Five spins coupled to two boson modes

X and Z are Pauli matrices, a string is a product of them, and a₁ and a₂ annihilate bosons. Enclose the lowest eigenvalue E₀ of
  (a) H = Z₁Z₃ − X₁ − 4X₂ − 3X₃ − 2X₄ − 3X₅ + 4a₁†a₁ + (a₁ + a₁†)(Z₂ + Z₄ + Z₅) + 2a₂†a₂ + (a₂ + a₂†)(Z₃ − Z₄ − Z₅)
  (b) H = −2Z₁Z₃ − 4X₁ − 4X₂ − X₃ − 2X₄ − 4X₅ + 4a₁†a₁ + (a₁ + a₁†)(Z₂ + 2Z₄ + 2Z₅) + a₂†a₂ + (a₂ + a₂†)(Z₃ + 2Z₄ + Z₅)
  (c) H = Z₁Z₃ − 3X₁ − 4X₂ − X₃ − 3X₄ − X₅ + a₁†a₁ + (a₁ + a₁†)(2Z₂ + Z₄ + Z₅) + 4a₂†a₂ + (a₂ + a₂†)(Z₃ − Z₄ + Z₅)

Bounds are rounded outwards (lower ones down, upper ones up). Percentages come from the rounded numbers as printed.

(a) A mode of frequency ω that couples to a spin operator Q has ωa†a + (a + a†)Q = ω(a + Q/ω)†(a + Q/ω) − Q²/ω. The first term is nonnegative, and is dropped. Here Q²/ω is
  (Z₂ + Z₄ + Z₅)²/4 = 3/4 + (1/2)Z₂Z₄ + (1/2)Z₂Z₅ + (1/2)Z₄Z₅, for a₁
  (Z₃ − Z₄ − Z₅)²/2 = 3/2 − Z₃Z₄ − Z₃Z₅ + Z₄Z₅, for a₂
so H ≥ −9/4 + K, with K = Z₁Z₃ − X₁ − 4X₂ − 3X₃ − 2X₄ − 3X₅ − (1/2)Z₂Z₄ − (1/2)Z₂Z₅ − (3/2)Z₄Z₅ + Z₃Z₄ + Z₃Z₅. On any set of mutually anticommuting strings P, Σ⟨P⟩² ≤ 1, because the operator Σ⟨P⟩P has the mean Σ⟨P⟩² and squares to that same number. These inequalities can be added with weights. The weighted sets
  1 × {Z₁Z₃, X₁}
  1 × {Z₁Z₃, X₃}
  2 × {X₂, Z₂Z₄}
  2 × {X₃, Z₃Z₄}
  2 × {X₂, Z₂Z₅}
  2 × {X₅, Z₃Z₅}
  2 × {X₄, Z₄Z₅}
  1 × {X₅, Z₄Z₅}
add up to 2⟨Z₁Z₃⟩² + ⟨X₁⟩² + 4⟨X₂⟩² + 3⟨X₃⟩² + 2⟨X₄⟩² + 3⟨X₅⟩² + 2⟨Z₂Z₄⟩² + 2⟨Z₂Z₅⟩² + 3⟨Z₄Z₅⟩² + 2⟨Z₃Z₄⟩² + 2⟨Z₃Z₅⟩² ≤ 13. By Cauchy–Schwarz, with each squared coupling divided by its coefficient in that sum,
  ⟨K⟩² ≤ 13·(1/2 + 1 + 16/4 + 9/3 + 4/2 + 9/3 + (1/4)/2 + (1/4)/2 + (9/4)/3 + 1/2 + 1/2) = 403/2,
so E₀ ≥ −9/4 − √806/2 ≥ −16.4451.

For an upper bound, give the spins (⟨Z⟩, ⟨X⟩) = (0.6, 0.8), (0.28, 0.96), (−0.6, 0.8), (0.8, 0.6), (0.6, 0.8), so that ⟨Q⟩ is 1.68 for a₁ and −2 for a₂. A coherent state with a = −⟨Q⟩/ω adds −⟨Q⟩²/ω, and ⟨H⟩ = 0.6·(−0.6) − 0.8 − 4·0.96 − 3·0.8 − 2·0.6 − 3·0.8 − 0.25·2.8224 − 0.5·4 = −13.7056.

Hence −16.4451 ≤ E₀ ≤ −13.7056, a gap of 20% of the trial energy's depth below the mean over all spin states with no bosons (at 0).

(b) Here Q²/ω is
  (Z₂ + 2Z₄ + 2Z₅)²/4 = 9/4 + Z₂Z₄ + Z₂Z₅ + 2Z₄Z₅, for a₁
  (Z₃ + 2Z₄ + Z₅)²/1 = 6 + 4Z₃Z₄ + 2Z₃Z₅ + 4Z₄Z₅, for a₂
so H ≥ −33/4 + K, with K = −2Z₁Z₃ − 4X₁ − 4X₂ − X₃ − 2X₄ − 4X₅ − Z₂Z₄ − Z₂Z₅ − 6Z₄Z₅ − 4Z₃Z₄ − 2Z₃Z₅. The weighted sets
  2 × {Z₁Z₃, X₁}
  1 × {X₂, Z₂Z₄}
  1 × {X₃, Z₃Z₄}
  1 × {X₄, Z₃Z₄}
  1 × {X₂, Z₂Z₅}
  1 × {X₅, Z₃Z₅}
  1 × {X₄, Z₄Z₅}
  2 × {X₅, Z₄Z₅}
add up to 2⟨Z₁Z₃⟩² + 2⟨X₁⟩² + 2⟨X₂⟩² + ⟨X₃⟩² + 2⟨X₄⟩² + 3⟨X₅⟩² + ⟨Z₂Z₄⟩² + ⟨Z₂Z₅⟩² + 3⟨Z₄Z₅⟩² + 2⟨Z₃Z₄⟩² + ⟨Z₃Z₅⟩² ≤ 10. By Cauchy–Schwarz,
  ⟨K⟩² ≤ 10·(4/2 + 16/2 + 16/2 + 1 + 4/2 + 16/3 + 1 + 1 + 36/3 + 16/2 + 4) = 1570/3,
so E₀ ≥ −31.1265.

For an upper bound, give the spins (⟨Z⟩, ⟨X⟩) = (0.28, 0.96), (0.6, 0.8), (1, 0), (1, 0), (0.96, 0.28), so that ⟨Q⟩ is 4.52 for a₁ and 3.96 for a₂. Then ⟨H⟩ = −2·0.28 − 4·0.96 − 4·0.8 − 4·0.28 − 0.25·20.4304 − 15.6816 = −29.5092.

Hence −31.1265 ≤ E₀ ≤ −29.5092, a gap of 5.5% of the trial energy's depth below the mean over all spin states with no bosons (at 0).

(c) Here Q²/ω is
  (2Z₂ + Z₄ + Z₅)²/1 = 6 + 4Z₂Z₄ + 4Z₂Z₅ + 2Z₄Z₅, for a₁
  (Z₃ − Z₄ + Z₅)²/4 = 3/4 − (1/2)Z₃Z₄ + (1/2)Z₃Z₅ − (1/2)Z₄Z₅, for a₂
so H ≥ −27/4 + K, with K = Z₁Z₃ − 3X₁ − 4X₂ − X₃ − 3X₄ − X₅ − 4Z₂Z₄ − 4Z₂Z₅ − (3/2)Z₄Z₅ + (1/2)Z₃Z₄ − (1/2)Z₃Z₅. The weighted sets
  5 × {Z₁Z₃, X₁}
  4 × {X₂, Z₂Z₄}
  4 × {X₄, Z₂Z₄}
  1 × {X₃, Z₃Z₄}
  6 × {X₂, Z₂Z₅}
  2 × {X₅, Z₂Z₅}
  1 × {X₃, Z₃Z₅}
  3 × {X₄, Z₄Z₅}
add up to 5⟨Z₁Z₃⟩² + 5⟨X₁⟩² + 10⟨X₂⟩² + 2⟨X₃⟩² + 7⟨X₄⟩² + 2⟨X₅⟩² + 8⟨Z₂Z₄⟩² + 8⟨Z₂Z₅⟩² + 3⟨Z₄Z₅⟩² + ⟨Z₃Z₄⟩² + ⟨Z₃Z₅⟩² ≤ 26. By Cauchy–Schwarz,
  ⟨K⟩² ≤ 26·(1/5 + 9/5 + 16/10 + 1/2 + 9/7 + 1/2 + 16/8 + 16/8 + (9/4)/3 + (1/4)/1 + (1/4)/1) = 20267/70,
so E₀ ≥ −23.7656.

For an upper bound, give the spins (⟨Z⟩, ⟨X⟩) = (0, 1), (0.96, 0.28), (0, 1), (0.96, 0.28), (1, 0), so that ⟨Q⟩ is 3.88 for a₁ and 0.04 for a₂. Then ⟨H⟩ = −3 − 4·0.28 − 1 − 3·0.28 − 15.0544 − 0.25·0.0016 = −21.0148.

Hence −23.7656 ≤ E₀ ≤ −21.0148, a gap of 13% of the trial energy's depth below the mean over all spin states with no bosons (at 0).